Ising model on the pyrochlore lattice, with J₁, W₁, W₂ and h

The infinite pyrochlore lattice has sites (0,0,0), (1,1,0), (1,0,1), (0,1,1), repeated with periods (2,2,0), (2,0,2) and (0,2,2), with metric R² = x² + y² + z². Each site has a spin σ = ±1, and H = Σ J σᵢσⱼ + Σ W σᵢσⱼσₖ − Σ h σᵢ, counting each pair once, with couplings labelled by symmetry class. W₁ acts on every image of the equilateral triangle (0,0,0), (1,1,0), (1,0,1) (2 per site). W₂ acts on every image of the triangle (−1,−1,0), (0,0,0), (1,0,1) (6 per site).

class | R² | example | pairs per site
1 | 2 | (0,0,0) to (1,1,0) | 3

Bound the ground-state energy per site, E₀, for (J₁, W₁, W₂, h) = (4, 2, −1, 13), (5, −2, 1, 13), (−6, −1, 1, 1) and (6, −2, −3, 2).

With spatial averages M = ⟨σ⟩, C = ⟨σᵢσⱼ⟩ and T = ⟨σᵢσⱼσₖ⟩, the energy per site is E = 3J₁C₁ + 2W₁T₁ + 6W₂T₂ − hM. An inequality that holds in every state of a small cluster can be averaged over all the cluster's symmetry images. That makes it a linear constraint on these moments in any configuration, periodic or not. Below, a, b, c, … are the values on a cluster's sites, in order, and brackets give the classes of their pairs. Each step adds a constraint that the last optimum violates, and minimizes E again. The steps were picked from a wider search, with the final certificate known.

For (4, 2, −1, 13), E = −13M + 12C₁ + 4T₁ − 6T₂. Term by term, E ≥ −35 at the moments (M, C₁, T₁, T₂) = (1, −1, −1, 1).
On the pair a (0,0,0), b (1,1,0) [in class 1], L₁ = ⟨(1−a)(1−b)⟩ = 1 − 2M + C₁ ≥ 0. It was −2 at the last optimum; now linear programming gives E ≥ −22 at (0, −1, −1, 1).
On the equilateral triangle a (0,0,0), b (1,1,0), c (1,0,1) [all pairs in class 1], ⟨(a+b+c)²⟩ = 3 + 6C₁ ≥ 1, as the sum is odd, so L₂ = 1 + 3C₁ ≥ 0. It was −2; now E ≥ −55/3 at (1/3, −1/3, −1, 1).
On (−1,−1,0), (0,0,0), (1,0,1), add these lines, whose means follow the arrows:
  −(a + c) → −2M
  ab + bc → 2C₁
  −2abc → −2T₂
Over 2³ states the least sum is −2, so L₃ = 1 − M + C₁ − T₂ ≥ 0. It was −2/3; now E ≥ −43/3 at (1/3, −1/3, −1, 1/3).
On the regular tetrahedron a (0,0,0), b (1,1,0), c (1,0,1), d (0,1,1) [all pairs in class 1], ⟨(a+b+c+d−1)²⟩ = 5 − 8M + 12C₁ ≥ 1, so L₄ = 1 − 2M + 3C₁ ≥ 0. It was −2/3; now E ≥ −27/2 at (1/2, 0, −1, 1/2).
On (0,0,0), (1,1,0), (1,0,1), add:
  −(a + b + c) → −3M
  −(ab + ac + bc) → −3C₁
  3abc → 3T₁
Over 2³ states the least sum is −3, so L₅ = 1 − M − C₁ + T₁ ≥ 0. It was −1/2; now E ≥ −63/5 at (1/5, −1/5, −1, 3/5).
On the tetrahedron a (−1,−1,0), b (0,0,0), c (1,0,1), d (0,1,1), add:
  −(b + c + d) − 2a → −5M
  2ab + bc + bd + cd → 5C₁
  bcd → T₁
  −2(abc + abd) → −4T₂
Over 2⁴ states the least sum is −3, so L₆ = 3 − 5M + 5C₁ + T₁ − 4T₂ ≥ 0. It was −12/5; now E ≥ −9 at (1/5, −1/5, −1, 0).
On the regular tetrahedron a (0,0,0), b (1,1,0), c (1,0,1), d (0,1,1), add:
  a + b + c + d → 4M
  2(ab + ac + ad + bc + bd + cd) → 12C₁
  3(abc + abd + acd + bcd) → 12T₁
Over 2⁴ states the least sum is −4, so L₇ = 1 + M + 3C₁ + 3T₁ ≥ 0. It was −12/5; now E ≥ −17/2 at (1/2, 0, −1/2, 0).
The certificate is E + 17/2 = (23/12)L₄ + (15/8)L₅ + (3/2)L₆ + (5/24)L₇, in which no term is negative. From above, a search of periodic cells suggests σ = −1 only at (0,0,0), (2,3,1), (3,1,2), (1,2,3), with periods (4,0,0), (0,4,0), (0,0,4) (16-site cell). Per cell 24 of 48 pairs are antiparallel, which matches the optimum, so E₀ = −17/2.
Relative to the ordering energy (a uniformly random configuration’s energy minus this one’s), 17/2, the gap went 312%, 159%, 116%, 69%, 59%, 48%, 5.9%, 0, and dropping one constraint reopens it to 5.9% (L₅), 35% (L₆) or 5.9% (L₇). Dropping just L₄ costs nothing. For general couplings the multipliers are (6J₁ − 2W₁ + 36W₂ + 3h)/12 on L₄, (6W₁ + 12W₂ + 3h − 6J₁)/8 on L₅, −3W₂/2 on L₆ and (6J₁ + 10W₁ − 3h)/24 on L₇. Varying h alone, the proof holds for 8 ≤ h ≤ 44/3.

For (5, −2, 1, 13), E = −13M + 15C₁ − 4T₁ + 6T₂. With L₁ to L₇, E ≥ −33/2 at (1/2, 0, 1, −1).
On (0,0,0), (1,1,0), (1,0,1) [all pairs in class 1; abc in T₁], L₈ = ⟨(1−a)(1−b)(1−c)⟩ = 1 − 3M + 3C₁ − T₁ ≥ 0. It was −3/2; now E ≥ −11 at (0, −1/3, 0, −1).
On the sites of L₃, add:
  a + c → 2M
  ab + bc → 2C₁
  2abc → 2T₂
Over 2³ states the least sum is −2, so L₉ = 1 + M + C₁ + T₂ ≥ 0. It was −1/3; now E ≥ −54/5 at (1/5, −1/5, −1/5, −1).
On the sites of L₆, add:
  cd → C₁
  abc + abd → 2T₂
Over 2⁴ states the least sum is −1, so L₁₀ = 1 + C₁ + 2T₂ ≥ 0. It was −6/5; now E ≥ −8 at (1, 1, 1, −1).
On the sites of L₃, add:
  −(a + c) → −2M
  −(ab + bc) → −2C₁
  2abc → 2T₂
Over 2³ states the least sum is −2, so L₁₁ = 1 − M − C₁ + T₂ ≥ 0. It was −2; now E ≥ −15/2 at (1/2, 0, −1/2, −1/2).
The certificate is E + 15/2 = (3/16)L₅ + (67/16)L₈ + (23/8)L₁₀ + (1/4)L₁₁. Take σ = −1 only where x + y − z ≡ 2 mod 4 (4-site cell). Per cell 6 of 12 pairs are antiparallel, which matches the optimum, so E₀ = −15/2.
Relative to the ordering energy, 15/2, the gap went 120%, 47%, 44%, 6.7%, 0, and dropping one constraint reopens it to 80% (L₈), 44% (L₁₀) or 6.7% (L₁₁). Dropping just L₅ costs nothing. As T₁ = −1/2 + (15/16)L₅ − (1/16)L₈ + (3/8)L₁₀ − (3/4)L₁₁, any configuration within ε of E₀ has −1/2 − 3ε ≤ T₁ ≤ −1/2 + 5ε.

For (−6, −1, 1, 1), E = −M − 18C₁ − 2T₁ + 6T₂. With L₁ to L₁₁, E ≥ −25 at (−1, 1, 1, −1).
On the sites of L₅, add:
  a + b + c → 3M
  −(ab + ac + bc) → −3C₁
  −3abc → −3T₁
Over 2³ states the least sum is −3, so L₁₂ = 1 + M − C₁ − T₁ ≥ 0. It was −2; now E ≥ −21 at (−1, 1, −1, −1).
The certificate is E + 21 = 3L₁₁ + 2L₁₂ + 13(1 − C₁) + 3(1 + T₂). Take σ = −1 everywhere. Per cell 0 of 12 pairs are antiparallel, which matches the optimum, so E₀ = −21.
Relative to the ordering energy, 21, the gap went 19%, 0, and dropping one constraint reopens it to 29% (L₁₁) or 19% (L₁₂). For general couplings the multipliers are h − 2W₁ on L₁₁, −2W₁ on L₁₂, 4W₁ − 3J₁ − h on (1 − C₁) and 2W₁ + 6W₂ − h on (1 + T₂). Varying h alone, the proof holds for −2 ≤ h ≤ 4. Above 4 the structure is beaten by σ = +1 everywhere, with moments (1, 1, 1, 1).

For (6, −2, −3, 2), E = −2M + 18C₁ − 4T₁ − 18T₂. With L₁ to L₁₂, E ≥ −82/3 at (−1/3, −1/3, 1, 1).
On the sites of L₄, ⟨(a+b+c+d+1)²⟩ = 5 + 8M + 12C₁ ≥ 1, so L₁₃ = 1 + 2M + 3C₁ ≥ 0. It was −2/3; now E ≥ −126/5 at (−1/5, −1/5, 1, 1).
On the sites of L₇, add:
  −(a + b + c + d) → −4M
  2(ab + ac + ad + bc + bd + cd) → 12C₁
  −3(abc + abd + acd + bcd) → −12T₁
Over 2⁴ states the least sum is −4, so L₁₄ = 1 − M + 3C₁ − 3T₁ ≥ 0. It was −12/5; now E ≥ −148/7 at (−2/7, −1/7, 2/7, 1).
On a (2,0,−2), b (3,1,−2), c (3,0,−1), d (2,1,−1), e (3,−1,0), f (0,0,0), g (4,0,0), k (1,1,0), l (2,2,0), m (3,3,0), o (2,−1,1), p (1,0,1), r (0,1,1), s (4,1,1), t (3,2,1), u (2,3,1), v (2,0,2), w (3,1,2), add:
  −(c + e + g + o + p + s + t + v + w) − 4(d + k + l) → −21M
  5(ce + cg + op + pv + st + tw) + 4(ac + ad + bc + bd + cd + dk + dl + fk + fp + kl + kp + kr + lm + lt + lu + mt + pr + tu) + 3(eg + ov + sw) + 2(eo + gs + vw) → 117C₁
  3(ceg + opv + stw) → 9T₁
  −4(ace + adk + bcg + bdl + cde + cdg + dfk + dlm + ego + egs + eov + fop + gsw + klr + klu + kop + kpv + lst + ltw + mst + ovw + prv + svw + tuw) − 6(cdk + cdl + ceo + cgs + dkp + dlt + eop + gst + klp + klt + pvw + tvw) → −168T₂
Over 2¹⁸ states the least sum is −87, so L₁₅ = 29 − 7M + 39C₁ + 3T₁ − 56T₂ ≥ 0. It was −208/7; now E ≥ −167/14 at (−1/2, 0, 1/2, 17/28).
On a cluster of 18 sites, optimized weights (not listed), checked on all 2¹⁸ states, give L₁₆ = 101 − 24M + 123C₁ + 4T₁ − 204T₂ ≥ 0. It was −62/7; now E ≥ −417/37 at (−3/37, −31/111, 3/37, 25/74).
The certificate is E + 417/37 = (30/37)L₁₃ + (439/296)L₁₄ + (15/296)L₁₅ + (11/148)L₁₆. Take σ = +1 only at (−1,1,−2), (1,2,−1), (−1,−1,0), (−4,0,0), (0,0,0), (−3,1,0), (2,2,0), (−1,3,0), (1,5,0), (0,1,1), (2,3,1), (1,4,1), (3,0,3), (2,1,3), (0,3,3), (2,2,4), (0,1,5), (3,2,5), (1,3,6), (0,3,7), with periods (2,4,−2), (−2,4,2), (6,0,6) (48-site cell). Per cell 88 of 144 pairs are antiparallel, and the moments are (−1/6, −2/9, 1/6, 1/3), so −417/37 ≤ E₀ ≤ −31/3. The gap, (15/296)·(10/3) + (11/148)·(31/3) = 104/111, comes from L₁₅ = 10/3 and L₁₆ = 31/3. The search did not close it.
Relative to the ordering energy, 31/3, the gap went 165%, 144%, 105%, 15%, 9.1%, and dropping one constraint widens it to 24% (L₁₃), 42% (L₁₄), 9.3% (L₁₅) or 15% (L₁₆). The simpler choice of σ = −1 only where 5x + 3y + z ≡ 0, 2, 6, 10 mod 12 (12-site cell) has moments (0, −1/3, 0, 2/9), so the certificate's nonzero terms are L₁₅ = 32/9 and L₁₆ = 44/3, and it lies (15/296)·(32/9) + (11/148)·(44/3) = 47/37 above the lower bound.

The searches whose results were kept took 5 s.